Delsarte–Yudin and Cohn–Woo three-point bounds for 26 particles on the sphere S⁵ with the logarithmic repulsion −ln r

N = 26 classical particles lie on the unit sphere in ℝ⁶, and r is the chord between two. The energy E sums −ln r over all 325 pairs, and E₀ is its minimum.

Bounds are rounded outwards (lower ones down, upper ones up). The percentages that pairs and triples leave or close come from the printed bounds.

With t = x·y = 1 − r²/2, a pair has f(t) = −½ ln(2 − 2t). The zonal polynomials of S⁵ are P₁ = t, P₂ = (6t² − 1)/5, P₃ = (8t³ − 3t)/5, P₄ = (80t⁴ − 48t² + 3)/35, … By the addition theorem, each structure factor S_k = 1 + (1/13) Σ_pairs P_k(t) is a sum of squares. For h = Σ c_k P_k,
E = 338 c₀ − 13 h(1) + Σ_pairs (f − h) + 13 Σ_(k≥1) c_k S_k,
so E₀ ≥ 338 c₀ − 13 h(1) if h ≤ f and c₁, c₂, … ≥ 0.

Where should h touch f? The uniform moments are ⟨t^j⟩ = 0, 1/6, 0, 1/16, … If S₁ to S_m vanished, a particle's 25 partners would have Σ t^j = 26⟨t^j⟩ − 1 = −1, 10/3, −1, 5/8, … up to j = m. Rule m, the Gauss or Radau quadrature for these sums, puts w partners at each root t of a polynomial. As f's derivatives are nonnegative, its Hermite interpolant there is an h ≤ f. Each has c_k ≥ 0, and proves E₀ ≥ 13 Σ w f. The last column is the rule's own 1 + Σ w P_(m+1)(t), which no real configuration can make negative. All entries are calculated from the unrounded t and w.
m | polynomial | t (w) | f(t) | lower bound | S_(m+1)
1 | 25t + 1 | −1/25 (25) | −0.3662 | −119.01 | −4.0
2 | (t + 1)(72t − 7) | −1 (3.13), 0.097 (21.87) | −0.6931, −0.2954 | −112.19 | −3.4
3 | 57t² + 15t − 7 | −0.506 (9.44), 0.243 (15.56) | −0.5513, −0.2075 | −109.6425 | 0.11
At m = 4 the rule needs w = −0.13 at t = −1. Rule 3 has S₅ = 2.4, S₆ = 1.6, S₇ = 0.014, S₈ = 0.82, S₉ = 1.3, and nothing negative up to k = 16, so by duality those degrees add nothing.

For an explicit h of degree 3, round the nodes to −0.5, −0.5, 0.25, 0.25 (doubled where h is tangent). Calculated unrounded and shown to 6 decimals, f's divided differences are
order 0: −0.549306, −0.549306, −0.202733, −0.202733
order 1: 0.333333, 0.462098, 0.666667
order 2: 0.171686, 0.272758
order 3: 0.134762
h = −0.549306 + 0.333333(t + 0.5) + 0.171686(t + 0.5)² + 0.134762(t + 0.5)²(t − 0.25)
= −0.348141 + 0.50502t + 0.272758t² + 0.134762t³
= −0.302681 + 0.555556 P₁ + 0.227298 P₂ + 0.084226 P₃.
Here f − h = (t + 0.5)²(t − 0.25)² f⁽⁴⁾(ξ)/24 ≥ 0, h(1) = 0.564399 and E₀ ≥ −109.644.

Could real particles follow rule 3? Call its shells A, B. The polynomials ℓ_a = Σ ℓ_ak P_k that are 1 on shell a and 0 on the others are 0.3242 − 1.3357 P₁, 0.6758 + 1.3357 P₁. Sums of their products would be uniform averages, so a pair in shell c, at t, would carry 26 Σ ℓ_ak ℓ_bk P_k(t)/n_k − ℓ_a(1)δ_bc − ℓ_b(1)δ_ac triangles with the other sides a and b, where n_k = 1, 6 counts harmonics. The table uses the unrounded t and ℓ.
ab on c | Gram determinant | count
AA on A | −0.027 | 0.845
AB on A | 0.553 | 7.597
BB on A | 0.567 | 7.961
AA on B | 0.553 | 4.61
AB on B | 0.567 | 4.832
BB on B | 0.852 | 9.727
The count is positive, although a negative determinant forbids the triangle, for AA on A. About one particle, each of its B partners would see others at azimuthal cosines −0.6 (×4.832), 0.195 (×9.727), so (from the unrounded values) their structure factors on S⁴ would start 0, 0, 0.05, 0.81, 2.48, 0.88.

For three distinct particles x, y, z let u = x·y, v = x·z, p = y·z − uv and q = (1 − u²)(1 − v²). The zonal polynomials of the azimuths about x become Q₀ = 1, Q₁ = p, Q₂ = (5p² − q)/4, Q₃ = (7p³ − 3pq)/4, Q₄ = (21p⁴ − 14p²q + q²)/8, Q₅ = (33p⁵ − 30p³q + 5pq²)/8, … Averaged over triples, M_k[i, j] = 24⟨u^i v^j Q_k⟩ + ⟨u^(i+j) (1 − u²)^k⟩ is positive semidefinite, by the same addition theorem, and the Gram determinant requires q ≥ p². A semidefinite program adds this up to total degree D, and interval arithmetic verifies its bound.
D | moments | nearest shells t (w) with w > 0.06, uncertified | lower bound | seconds
6 | 22 | −0.51 (9.4), 0.24 (15.6) | no gain | 0.2
8 | 40 | −0.51 (9.4), 0.24 (15.6) | no gain | 0.7
10 | 66 | −0.65 (0.3), −0.5 (9.2), −0.005 (0.1), 0.24 (15.4) | −109.6348 | 1.4
12 | 101 | −0.7 (0.1), −0.51 (9.1), −0.31 (0.3), 0.19 (0.7), 0.25 (14.8) | −109.6338 | 3.7
14 | 146 | −0.68 (0.1), −0.5 (9.3), −0.16 (0.1), 0.24 (15.4) | −109.6333 | 11
16 | 203 | −0.61 (0.5), −0.5 (8.9), −0.21 (0.1), 0.18 (0.3), 0.24 (15.2) | −109.6327 | 34

The best of 1000 numerical descents has, numerically, 4 kinds of site (10 + 10 + 5 + 1), with t from −0.657 to 0.309. Its verified energy gives −109.6327 ≤ E₀ ≤ −109.5527. Random positions average −94.79, so the correlation energy (the amount that the upper bound saves) is 14.76. Pairs alone leave 0.61% of the correlation energy. Triples close 0% of that at D = 6, 0% at D = 8, 8.6% at D = 10, 9.7% at D = 12, 10.2% at D = 14 and 10.9% at D = 16, leaving 0.54%.

At D = 10 the gain over pairs (uncertified) falls to under 1% without q ≥ p², 93% without M₀, 27% without M₁ and under 1% without M₂. It stays above 95% without any one of M₃, M₄ and M₅. At D = 16, S₁ to S₅ are 0, 0, 0.0015, 0.13, 2.4 in the relaxed optimum (where 0 means under 10⁻⁴) and 0, 0.0026, 0.033, 0.17, 2.3 in the trial. On the trial, the certificate's slack comes from M₂ (38%), penalized triangles (33%), M₃ (13%), M₁ (10%) and smaller terms (6%). No pair's slack can exceed the gap, so interval bounds on it show that a ground state has every r ≥ 0.27.